Sums of squares for the gap of a 4-state chain with a matrix-product ground state

On an infinite chain with the states |0⟩, |1⟩, |2⟩, |3⟩, Ω has amplitudes ⋯A(s₁)A(s₂)⋯, where
A(0) = [[2,−1], [2,−1]]
A(1) = [[0,1], [0,2]]
A(2) = [[1,1], [−2,0]]
A(3) = [[1,−1], [1,−1]]
In H = Σhᵢ, each h projects 2 adjacent sites on the kernel of their density matrix in Ω. Bound the bulk gap Δ.

All bounds are rounded outwards (lower ones down, upper ones up). The percentage width comes from the printed bounds, as does the factor after “at least”, which is rounded down.

The entries of A(s₁)A(s₂) give the 2-site states that occur in Ω:
(1,1): 2|00⟩ + 4|02⟩ + |03⟩ + 2|10⟩ − 2|12⟩ + |13⟩ + 4|20⟩ − |22⟩ + 2|23⟩ + 3|32⟩
(1,2): −|00⟩ + 2|02⟩ − |03⟩ − |10⟩ + 2|11⟩ − |13⟩ − 2|20⟩ + 3|21⟩ + |22⟩ − 2|23⟩ − |31⟩ + |32⟩
(2,1): 2|00⟩ + 4|02⟩ + |03⟩ + 4|10⟩ − 4|12⟩ + 2|13⟩ − 4|20⟩ − 2|22⟩ − 2|23⟩ + 3|32⟩
(2,2): −|00⟩ + 2|02⟩ − |03⟩ − 2|10⟩ + 4|11⟩ − 2|13⟩ + 2|20⟩ − 2|21⟩ − 2|22⟩ + 2|23⟩ − |31⟩ + |32⟩
They span 4 of 16 dimensions. Products of length 1 span all 2×2 matrices and 2 sites have exactly 4 zero-energy states. So on any longer stretch those differ only by their end indices, and Ω is the infinite chain's only one. The range of h, split into the parts P that it does not mix, is the orthogonal complement, spanned by these vectors:
P₁: |01⟩
P₂: |30⟩
P₃: |33⟩
P₄: |00⟩ − |02⟩ − |03⟩ − |31⟩ + |32⟩; |00⟩ − 2|03⟩ + |31⟩; |11⟩ + |12⟩ + 2|13⟩; |00⟩ + |03⟩ + |11⟩ − |12⟩ − |13⟩ + |22⟩ + |31⟩ − |32⟩; |00⟩ + |02⟩ + 2|12⟩ − |20⟩ + |23⟩ + |31⟩; |00⟩ + |03⟩ − |10⟩ − |12⟩ − |13⟩ + |21⟩ − |22⟩ + |31⟩ − |32⟩; |10⟩ + |11⟩ − |12⟩ + |21⟩ + |23⟩ − 2|32⟩; 2|10⟩ + |11⟩ + 2|12⟩; |00⟩ + |03⟩ − |13⟩ + |20⟩ − |22⟩ − 2|23⟩ − |31⟩ − |32⟩

The transfer map E(X) = ΣA(s)XA(s)ᵀ is [[6,−2,−2,4], [3,−3,−5,4], [3,−5,−3,4], [9,−3,−3,6]] on X₁₁,X₁₂,X₂₁,X₂₂. From (x + 6)x(x − 2)(x − 10) = 0 its top eigenvalue is λ = 10, with left eigenvector L = [[24,−5], [−5,14]] and right R = [[2,1], [1,3]]. The next in modulus is −6, so the correlation length is 1.96.

One site has density matrix [[196,−37,−16,112], [−37,180,10,−74], [−16,10,340,−37], [112,−74,−37,84]]/800. A single mode Σₓe^(ikx)(Oₓ − ⟨O⟩)Ω is orthogonal to Ω, so Δ is at most its energy f/S, where f and S are the Fourier sums over all x of ⟨O₀†HOₓ⟩ and of the connected Cₓ = ⟨O₀†Oₓ⟩. Cₓ and S come from unrounded values. The 9 best distinct bounds from the |s⟩⟨t|, with k the best multiple of π/2 or π/3 for each O:
O | ⟨O⟩ | C₀, C₁, C₂ | f | k | S | Δ ≤
|0⟩⟨0| | 49/200 | 0.185, −0.0355, 49/1600 | 0.211 + 0.00256 cos k | π | 0.409 | 0.510
|0⟩⟨1| | −37/800 | 0.223, −0.00214, 0.00526 | 0.290 + 0.0181 cos k | π | 0.250 | 1.09
|0⟩⟨3| | 7/50 | 427/5000, −49/2500, 7/500 | 0.0932 − 0.00168 cos k | π | 973/5000 | 0.488
|1⟩⟨0| | −37/800 | 0.243, −0.00214, 0.00526 | 0.319 + 0.0205 cos k | π | 0.270 | 1.11
|1⟩⟨1| | 9/40 | 279/1600, 63/1600, −27/8000 | 0.200 + 0.0689 cos k | 0 | 0.249 | 1.08
|1⟩⟨3| | −37/400 | 0.0964, 0.000694, 0.00439 | 0.131 + 0.0106 cos k | π | 0.114 | 1.06
|2⟩⟨1| | 1/80 | 0.225, 27/32000, 0.0140 | 0.260 + 0.00875 cos k | π | 0.280 | 0.898
|2⟩⟨2| | 17/40 | 391/1600, −961/8000, 0.0718 | 0.1444 − 0.01715 cos k | π | 27/32 | 0.192
|3⟩⟨3| | 21/200 | 0.0940, −0.0110, 0.00683 | 0.160 − 0.00254 cos k | π | 0.150 | 1.09
Optimizing a plane wave of one tensor B that replaces the A's on 1, 2, 3, 4 sites (12, 48, 192, 768 parameters, 3 s) gives Δ ≤ 0.0782, 0.0713, 0.0711, 0.0710 at k = π.

Lower bounds. Let εₘ be the least nonzero level of m consecutive terms with open ends. Terms more than 1 apart commute, so their products are ≥ 0, and ‖h‖ ≤ 1. Squaring the block and adding its translates, as Knabe did, then gives Δ ≥ (mεₘ − 1)/(m − 1), which no length below makes positive. More flexibly, a semidefinite program makes Σᵢⱼhᵢhⱼ/(m − |i − j|) − γΣhᵢ/m + Y⊗1 − 1⊗Y ≥ 0 on the block, where Y acts on the excited states of m − 1 terms, within each class of strings that they connect. Over all translates Y cancels and only distant products are missing, so H² ≥ γH and Δ ≥ γ.
m | largest matrix | εₘ ≥ | unknowns in Y | γ | seconds
2 | 61 | 0.2374 | 48 | fails (≈ −0.12) | 0.04
3 | 253 | 0.1912 | 1656 | 0.0557 | 4

What mattered at m = 3. Each version of that inequality is limited by a worst block state (uncertified), whose products at distance 0, 1, … add up to about the best γ, in units of its energy. With Y = 0 it has 22, 53, 25% of its energy on successive terms, whereas Y forces equal shares.
version | % of its energy in the leading parts of h | products by distance | γ
Y = 0 | P₄: 85, P₁: 14, P₂: 1, the rest: <1 | 1.000, −1.227, 0.066 | none
no products beyond distance 1 | P₄: 85, P₁: 14, P₂: 1, the rest: <1 | 1.000, −1.052 | none
full | P₄: 83, P₁: 16, P₂: 1, the rest: <1 | 1.0000, −0.9742, 0.0300 | 0.0557
The best trial state puts 16, 1, <1, 83% of its energy in P₁, P₂, P₃, P₄.

So 0.0557 ≤ Δ ≤ 0.0710, a width of 22% of the upper bound. The level ε₃ exceeds Δ by a factor of at least 2.6. A ring of 7 sites has gap 0.121 (uncertified), but these bounds are for the infinite chain.